Certified bond orders and charges of cytosine in the Pariser–Parr–Pople model

The molecule is C₄H₅N₃O, with the SMILES NC1=NC(=O)NC=C1. Its eight heavy atoms, numbered in that order, have one π orbital each, and the eight bonds are 1–2–3–4–5, 6–7–8, 2–8 and 4–6. The Hamiltonian is H = −t Σ hᵢⱼ + Σ εᵢnᵢ + U Σ nᵢ↑nᵢ↓ + Σ Vᵢⱼ(nᵢ − zᵢ)(nⱼ − zⱼ), where hᵢⱼ = Σσ (c†ᵢσ cⱼσ + h.c.) hops along a bond. Here t = 2.4 eV and U = 8 eV. The site energy εᵢ is −8 eV on nitrogens 1 and 6, −2 eV on nitrogen 3, −4 eV on oxygen 5, and 0 elsewhere. The core charge zᵢ is 2 on atoms 1 and 6, and 1 elsewhere. The geometry is idealized as flat, with bonds of 1.4 Å, regular rings and radial bonds from the rings. The last sum has each pair of atoms once. At r Å apart, Vᵢⱼ is the screened form U/(2√(1 + 0.6117r²)) rounded to 0.01 eV, which at the shortest distances gives 2.70 eV at 1.40 Å, 1.87 eV at 2.42 Å and 1.66 eV at 2.80 Å.

Consider the lowest state of this finite lattice model with 10 π electrons and total spin S = Sᶻ = 0, or the equal mixture if there are several. We bound its expectation values of 12 local operators X, such as h₇₈, n₁, n₄↑n₄↓ and S₇·S₈. A bond's order is ⟨hᵢⱼ⟩/2.

Bounds are rounded outwards (lower ones down, upper ones up, after a tiny safety margin that can shift even round values). Ratios and percentages come from the printed numbers.

The Hückel levels are −9.450, −8.776, −5.282, −3.876, −2.435, 1.216, 2.373 and 4.229 eV, so 10 free electrons close a shell below a gap of 3.651 eV. Atom by atom, the frontier orbitals are (0.06, −0.14, 0.42, 0.21, −0.33, 0.12, −0.49, −0.62) at −2.435 eV and (0.15, −0.59, 0.23, 0.29, −0.13, −0.24, 0.64, −0.08) at 1.216 eV. A Lanczos vector of spin 0 over 3136 determinants shows that the lowest singlet has ⟨H⟩ ≤ −36.8444 eV, against −35.8916 eV for the best determinant found, a correlation energy of 0.9528 eV. So that singlet's ⟨X⟩ lies between the least and greatest values over all moments that obey its ceiling on ⟨H⟩, make ⟨A†B⟩ a positive semidefinite matrix, and have ⟨A†Z⟩ = 0 for Z = Σnᵢ − 10 and the total Sᶻ and S⁺. They are also invariant under spin rotations. A and B run over 1, cᵢσ, nᵢ, nᵢ↑nᵢ↓, cᵢ↑cᵢ↓ and the spins Sᵢ and the families below, together with adjoints, spin-rotated images and i ↔ j.

level | added | moments | ⟨H⟩ ≥ | room under the ceiling | room/correlation energy | seconds for all X
1 | nᵢ↓cᵢ↑ on the 8 atoms | 296 | −38.0641 | 1.2197 | 128% | 2.3
2 | c†ᵢσ cⱼσ′ and cᵢσ cⱼσ′ on the 8 bonds | 626 | −37.3964 | 0.5520 | 58% | 8.1
3 | Sᶻᵢcⱼ↑ + S⁻ᵢcⱼ↓ on the 8 bonds; nᵢcⱼ↑ on the 8 bonds; c†ⱼ↓cᵢ↑cᵢ↓ on the 8 bonds | 1870 | −37.0113 | 0.1669 | 18% | 97
4 | stationarity conditions, ⟨[H, A†B]⟩ = 0, true of any eigenstate, for A and B of the form cᵢ↑ or nᵢ↓cᵢ↑ | 1971 | −37.0104 | 0.1660 | 17% | 110

Each end of each interval on ⟨X⟩ has its own verified certificate.

X | free electrons | level 1 | level 2 | level 3 | level 4 | trial state
h₁₂ | 0.618 | [−0.03, 1.56] | [0.27, 1.36] | [0.567, 1.170] | [0.743, 1.009] | 0.888
h₂₃ | 1.183 | [0.31, 1.80] | [0.73, 1.66] | [0.985, 1.508] | [1.071, 1.425] | 1.290
h₂₈ | 1.129 | [0.10, 1.70] | [0.44, 1.49] | [0.649, 1.251] | [0.719, 1.164] | 0.935
h₃₄ | 1.180 | [0.13, 1.69] | [0.45, 1.48] | [0.681, 1.267] | [0.772, 1.175] | 0.973
h₇₈ | 1.549 | [0.43, 1.92] | [0.86, 1.80] | [1.175, 1.675] | [1.230, 1.622] | 1.484
h₇₈ − h₁₂ | 0.931 | [−0.59, 1.57] | [−0.13, 1.24] | [0.203, 0.938] | [0.344, 0.783] | 0.596
n₁ | 1.927 | [1.34, 2.01] | [1.52, 1.99] | [1.662, 1.926] | [1.728, 1.871] | 1.815
n₄ | 0.589 | [0.39, 1.31] | [0.52, 1.15] | [0.647, 0.989] | [0.753, 0.889] | 0.803
n₁↑n₁↓ | 0.929 | [0.36, 1.01] | [0.53, 0.99] | [0.671, 0.927] | [0.729, 0.878] | 0.819
n₄↑n₄↓ | 0.087 | [−0.01, 0.43] | [0.01, 0.31] | [0.054, 0.211] | [0.076, 0.178] | 0.119
S₁·S₂ | −0.036 | [−0.49, 0.49] | [−0.26, 0.02] | [−0.166, −0.021] | [−0.145, −0.031] | −0.082
S₇·S₈ | −0.225 | [−0.69, 0.69] | [−0.57, −0.09] | [−0.465, −0.222] | [−0.455, −0.236] | −0.351

Level 3 proves that bond 7–8 has a higher order than 1–2 and that atom 4 has a positive π charge. Level 4 proves that the interaction lowers ⟨S₇·S₈⟩. No level proves that the interaction raises ⟨n₄↑n₄↓⟩, as in the trial state. Subtracting level 4's intervals of h₇₈ and h₁₂ would give [0.221, 0.879], 1.50 times as wide as bounding the difference itself. Stationarity narrows the intervals by 10% for S₇·S₈ up to 60% for n₄.

A worse trial state raises the ceiling. At level 3 the interval for h₁₂ then grows like this:

ceiling raised by | room | interval | width/√room
0 | 0.1669 | [0.567, 1.170] | 1.5
0.2 | 0.3669 | [0.405, 1.297] | 1.5
0.5 | 0.6669 | [0.225, 1.425] | 1.5
3 | 3.1669 | [−0.639, 1.879] | 1.4

From the first row to the third, the width goes as the room to the power 0.50, near the ½ expected if the least energy at fixed ⟨X⟩ is quadratic in ⟨X⟩.